The mixture A₅B₄C₂ in a three-dimensional trap, with Coulomb forces

Five bosons A of mass 4, four bosons B of mass 1 and two bosons C of mass 6 move in ℝ³, each with p²/2m + ½mx² (ħ = ω = 1). A pair at distance r has V = 0.4/r for AA, V = 0.2/r for AB, V = 0.4/r for AC, V = 0.1/r for BB, V = 0.2/r for BC and V = 0.4/r for CC. E is the ground-state energy.

Bounds, including those on the pairs' levels, are rounded outwards (lower ones down, upper ones up). The gap and its percentage come from the printed numbers.

The total mass is 20 + 4 + 12 = 36. Post's identity makes H − 3/2 a sum of pair terms ½wp² + ½kr² + V, with k = mm′/36 and w = (m + m′)²/(36mm′). Bazley's projection certifies their levels.
pair | number | k | w | √(wk) | first order | level ≥
AA | 10 | 4/9 | 1/9 | 0.2222 | 0.3333 + 0.6383 | 0.8276
AB | 20 | 1/9 | 25/144 | 0.13889 | 0.2083 + 0.2019 | 0.3820
AC | 10 | 2/3 | 25/216 | 0.2778 | 0.4167 + 0.6992 | 0.9711
BB | 6 | 1/36 | 1/9 | 0.05556 | 0.0833 + 0.0798 | 0.1521
BC | 8 | 1/6 | 49/216 | 0.19444 | 0.2917 + 0.2089 | 0.4777
CC | 1 | 1 | 1/9 | 0.3333 | 0.5000 + 0.7818 | 1.1274
So E ≥ 1.5 + 10 × 0.8276 + 20 × 0.3820 + 10 × 0.9711 + 6 × 0.1521 + 8 × 0.4777 + 1.1274 = 32.9886.

The internal kinetic energy of A₅, B₄ and C₂ can be reshared, since any normalized mix of pᵢ − P/N, pⱼ − P′/N′ and two species' relative momentum is conjugate to r, with P and P′ their total momenta. A share s from N bosons of total mass M gives like pairs w = 4s/M, and n unlike pairs √w = Σ√(s(N − 1)²/Mn) + √((M + M′)²/36MM′n). A gives 0.54 (was 5/9) to AA, 0.13 (was 1/9) to AB and 0.33 (was 1/3) to AC; B gives 0.53 (was 5/9) to AB, 0.11 (was 1/9) to BB and 0.36 (was 1/3) to BC; C gives 0.54 (was 5/9) to AC, 0.14 (was 1/9) to BC and 0.32 (was 1/3) to CC (1.6 s to optimize).
pair | w, rounded down | √(wk) | first order | level ≥
AA | 0.54 × 1/5 ≥ 0.10800 | 0.21909 | 0.3286 + 0.6429 | 0.8245
AB | [√(0.13 × 1/25) + √(0.53 × 9/80) + √(1/100)]² ≥ 0.17330 | 0.13876 | 0.2081 + 0.2019 | 0.3819
AC | [√(0.33 × 2/25) + √(0.54 × 1/120) + √(8/675)]² ≥ 0.11453 | 0.2763 | 0.4145 + 0.7011 | 0.9696
BB | 0.11 × 1 ≥ 0.11000 | 0.05528 | 0.0829 + 0.0800 | 0.1518
BC | [√(0.36 × 9/32) + √(0.14 × 1/96) + √(1/54)]² ≥ 0.24252 | 0.20105 | 0.3016 + 0.2055 | 0.4854
CC | 0.32 × 1/3 ≥ 0.10666 | 0.3266 | 0.4899 + 0.7898 | 1.1204
Now E ≥ 1.5 + 10 × 0.8245 + 20 × 0.3819 + 10 × 0.9696 + 6 × 0.1518 + 8 × 0.4854 + 1.1204 = 32.9934.

From above take exp(−½Σar²), with a = 0.22 for AA, 0.076 for AB, 0.37 for AC, 0.018 for BB, 0.13 for BC and 0.56 for CC. A pair has ⟨r²⟩ = (3/2)R and ⟨1/r⟩ = 2/√(πR), where R is its resistance in a network of conductances a. Modes within A have stiffness 5 × 0.22 + 4 × 0.076 + 2 × 0.37 = 2.144, within B have stiffness 5 × 0.076 + 4 × 0.018 + 2 × 0.13 = 0.712 and within C have stiffness 5 × 0.37 + 4 × 0.13 + 2 × 0.56 = 3.49. Energies are rounded up.
pair | R | (3/4)a(1/m + 1/m′) | (3/4)kR | ⟨V⟩ | all such pairs
AA | 2/2.144 ≈ 0.9328 | 0.0825 | 0.3110 | 0.4674 | 8.6090
AB | (4/5)/2.144 + (3/4)/0.712 + 1/2.3318 ≈ 1.8554 | 0.0713 | 0.1547 | 0.1657 | 7.8340
AC | (4/5)/2.144 + (1/2)/3.49 + 1/4.3175 ≈ 0.74802 | 0.1157 | 0.3741 | 0.5219 | 10.1170
BB | 2/0.712 ≈ 2.809 | 0.0270 | 0.0586 | 0.0674 | 0.9180
BC | (3/4)/0.712 + (1/2)/3.49 + 1/2.117 ≈ 1.669 | 0.1138 | 0.2087 | 0.1747 | 3.9776
CC | 2/3.49 ≈ 0.573066 | 0.1400 | 0.4298 | 0.5963 | 1.1661
With the centre of mass, E ≤ 34.1217.

So 32.9934 ≤ E ≤ 34.1217. The gap 1.1283 is 7.2% of the trial state's Σ|⟨V⟩| = 15.6, and resharing gained little. Gaussians of the unrounded widths overshoot the reshared levels by totals of 0.4073 for AA, 0.1711 for AB, 0.4123 for AC, 0.0214 for BB, 0.0559 for BC and 0.0453 for CC, leaving 0.0150 for the trial state's extra kinetic energy and rounding.

Scaling every V gives:
V for AB | A's share to AB | Post | reshared | upper
0.04/r | 0.12 | 20.358 | 20.360 | 20.430
0.8/r | 0.12 | 65.701 | 65.700 | 72.592